A rational local energy for a quartic-plus-octic potential on the line

(a) A particle on the line has H = −d²/dx² + V with V = x⁸ − x⁴/4 (ħ²/2m = 1). E₀ is its lowest energy among odd states. Bound E₀ by Barta's inequality, with a polynomial factor in the positive function, and by a trial state.
(b) As in (a), with V = 4x⁸ − x⁴/4.

Bounds are rounded outwards (lower ones down, upper ones up). Gaps and percentages come from the rounded numbers as printed.

(a) Writing ψ = xf(|x|) makes f a radial function in 3 dimensions, with ∇²f = f″ + 2f′/x and weight x². Below, x stands for |x|.

If f > 0 and U = Hf/f, the energy of any gf is ∫f²(g′² + Ug²) with the same weight, so E₀ ≥ inf U.

Take f = φ = e^(−x²). Then
  f′/φ = −2x
  ∇²f/φ = 4x² − 6
  U = x⁸ − x⁴/4 − 4x² + 6
  U − 41/15 = x⁸ − x⁴/4 − 4x² + 49/15 = (x⁴ − 9/8)² + 2(x² − 1)² + 1/960 ≥ 0
so E₀ ≥ 41/15 > 2.73.

Take f = (1 + 2x²/3)φ with φ = e^(−4x²/3). Then
  f′/φ = −16x³/9 − 4x/3
  ∇²f/φ = 128x⁴/27 − 16x²/3 − 4
  U = (2x¹⁰/3 + x⁸ − x⁶/6 − 539x⁴/108 + 16x²/3 + 4)/(1 + 2x²/3)
  (2x² + 3)(U − 87/25) = 2x¹⁰ + 3x⁸ − x⁶/2 − 539x⁴/36 + 226x²/25 + 39/25 = x²(x² − 1)²(2x⁴ + 7x² + 23/2) + (37/36)(x² − 6/5)² + x²/150 + 2/25 ≥ 0
so E₀ ≥ 87/25 = 3.48.

Take f = (1 + 7x²/6 + 7x⁴/6)φ with φ = e^(−25x²/12). Then
  f′/φ = −175x⁵/36 − 7x³/36 − 11x/6
  ∇²f/φ = 4375x⁶/216 − 7175x⁴/216 + 20x²/3 − 11/2
  U = (7x¹²/6 + 7x¹⁰/6 + 17x⁸/24 − 2219x⁶/108 + 7121x⁴/216 − 20x²/3 + 11/2)/(1 + 7x²/6 + 7x⁴/6)
  (7x⁴ + 7x² + 6)(U − 101/25) = 7x¹² + 7x¹⁰ + 17x⁸/4 − 2219x⁶/18 + 152573x⁴/900 − 1707x²/25 + 219/25 = (x² − 3/10)²[x²(x² − 1)²(7x² + 126/5) + (2687/50)(x² − 4/3)² + 28x²/1125 + 404/225] + 3713x⁴/9000 + 4671x²/6250 ≥ 0
so E₀ ≥ 101/25 = 4.04.

Upper bound. The mean energy of any trial state is at least E₀. The state f = e^(−ax²/2) has ⟨xⁿ⁺²⟩/⟨xⁿ⟩ = (n + 3)/(2a), and kinetic energy 3a/2. So ⟨H⟩ = 3a/2 + 945/(16a⁴) − 15/(16a²), which has a minimum near a = 2.72, and a = 3 gives E₀ ≤ 9/2 + 35/48 − 5/48 = 41/8 < 5.13.

A more flexible state does better. Take f = (1 + 3x²/2)φ with φ = e^(−15x²/8), so that f′/φ = −45x³/8 − 3x/4. Averaging over the normalized φ², ⟨xⁿ⁺²⟩/⟨xⁿ⟩ = 2(n + 3)/15, so ⟨x²⟩ = 2/5, ⟨x⁴⟩ = 4/15, ⟨x⁶⟩ = 56/225, ⟨x⁸⟩ = 112/375, ⟨x¹⁰⟩ = 2464/5625 and ⟨x¹²⟩ = 64064/84375. Then
  norm = ⟨9x⁴/4 + 3x² + 1⟩ = 3/5 + 6/5 + 1 = 14/5
  kinetic = ⟨2025x⁶/64 + 135x⁴/16 + 9x²/16⟩ = 63/8 + 9/4 + 9/40 = 207/20
  potential = ⟨9x¹²/4 + 3x¹⁰ + 7x⁸/16 − 3x⁶/4 − x⁴/4⟩ = 16016/9375 + 2464/1875 + 49/375 − 14/75 − 1/15 = 9062/3125
and E₀ ≤ (207/20 + 9062/3125)/(14/5) < 4.74.

So 4.04 ≤ E₀ ≤ 4.74, a gap of 15% of the height above the bottom of the well (4.62). Numerically (uncertified) E₀ ≈ 4.608. On the same scale the lower bounds 2.73, 3.48 and 4.04 miss it by 41%, 24% and 12%, and the upper bounds 5.13 and 4.74 by 11% and 2.9%.

(b) Take f = φ = e^(−x²). Then
  f′/φ = −2x
  ∇²f/φ = 4x² − 6
  U = 4x⁸ − x⁴/4 − 4x² + 6
  U − 4 = 4x⁸ − x⁴/4 − 4x² + 2 = (x² − 5/8)²(4x⁴ + 5x² + 19/16) + (13/4)(x² − 11/16)² ≥ 0
so E₀ ≥ 4.

Take f = (1 + x²)φ with φ = e^(−15x²/8). Then
  f′/φ = −15x³/4 − 7x/4
  ∇²f/φ = 225x⁴/16 − 195x²/16 − 21/4
  U = (4x¹⁰ + 4x⁸ − x⁶/4 − 229x⁴/16 + 195x²/16 + 21/4)/(1 + x²)
  (x² + 1)(U − 19/4) = 4x¹⁰ + 4x⁸ − x⁶/4 − 229x⁴/16 + 119x²/16 + 1/2 = (x² − 4/5)²(4x⁶ + 1325x⁴/128 + 3475x²/256 + 25/32) + 31x⁸/640 + 1141x⁶/6400 ≥ 0
so E₀ ≥ 19/4 = 4.75.

Take f = (1 + 3x²/2 + 15x⁴/8)φ with φ = e^(−11x²/4). Then
  f′/φ = −165x⁵/16 − 3x³/4 − 5x/2
  ∇²f/φ = 1815x⁶/32 − 1089x⁴/16 + 10x² − 15/2
  U = (15x¹²/2 + 6x¹⁰ + 113x⁸/32 − 1827x⁶/32 + 1085x⁴/16 − 10x² + 15/2)/(1 + 3x²/2 + 15x⁴/8)
  (15x⁴ + 12x² + 8)(U − 11/2) = 60x¹² + 48x¹⁰ + 113x⁸/4 − 1827x⁶/4 + 460x⁴ − 146x² + 16 = (x² − 1/4)²[x²(x² − 5/6)²(60x² + 178) + (637/2)(x² − 5693/6552)² + 85331/134784] + 181x²/128 + 477/512 ≥ 0
so E₀ ≥ 11/2 = 5.5.

Upper bound. The state f = e^(−ax²/2) has ⟨xⁿ⁺²⟩/⟨xⁿ⟩ = (n + 3)/(2a), and kinetic energy 3a/2. So ⟨H⟩ = 3a/2 + 945/(4a⁴) − 15/(16a²), which has a minimum near a = 3.61, and a = 4 gives E₀ ≤ 6 + 945/1024 − 15/256 = 7029/1024 < 6.87.

A more flexible state does better. Take f = (1 + 2x²)φ with φ = e^(−5x²/2), so that f′/φ = −10x³ − x. Averaging over the normalized φ², ⟨xⁿ⁺²⟩/⟨xⁿ⟩ = (n + 3)/10, so ⟨x²⟩ = 3/10, ⟨x⁴⟩ = 3/20, ⟨x⁶⟩ = 21/200, ⟨x⁸⟩ = 189/2000, ⟨x¹⁰⟩ = 2079/20000 and ⟨x¹²⟩ = 27027/200000. Then
  norm = ⟨4x⁴ + 4x² + 1⟩ = 3/5 + 6/5 + 1 = 14/5
  kinetic = ⟨100x⁶ + 20x⁴ + x²⟩ = 21/2 + 3 + 3/10 = 69/5
  potential = ⟨16x¹² + 16x¹⁰ + 3x⁸ − x⁶ − x⁴/4⟩ = 27027/12500 + 2079/1250 + 567/2000 − 21/200 − 3/80 = 99159/25000
and E₀ ≤ (69/5 + 99159/25000)/(14/5) < 6.35.

So 5.50 ≤ E₀ ≤ 6.35, a gap of 14% of the height above the bottom of the well (6.19). Numerically (uncertified) E₀ ≈ 6.191. On the same scale the lower bounds 4.00, 4.75 and 5.50 miss it by 35%, 23% and 11%, and the upper bounds 6.87 and 6.35 by 11% and 2.6%.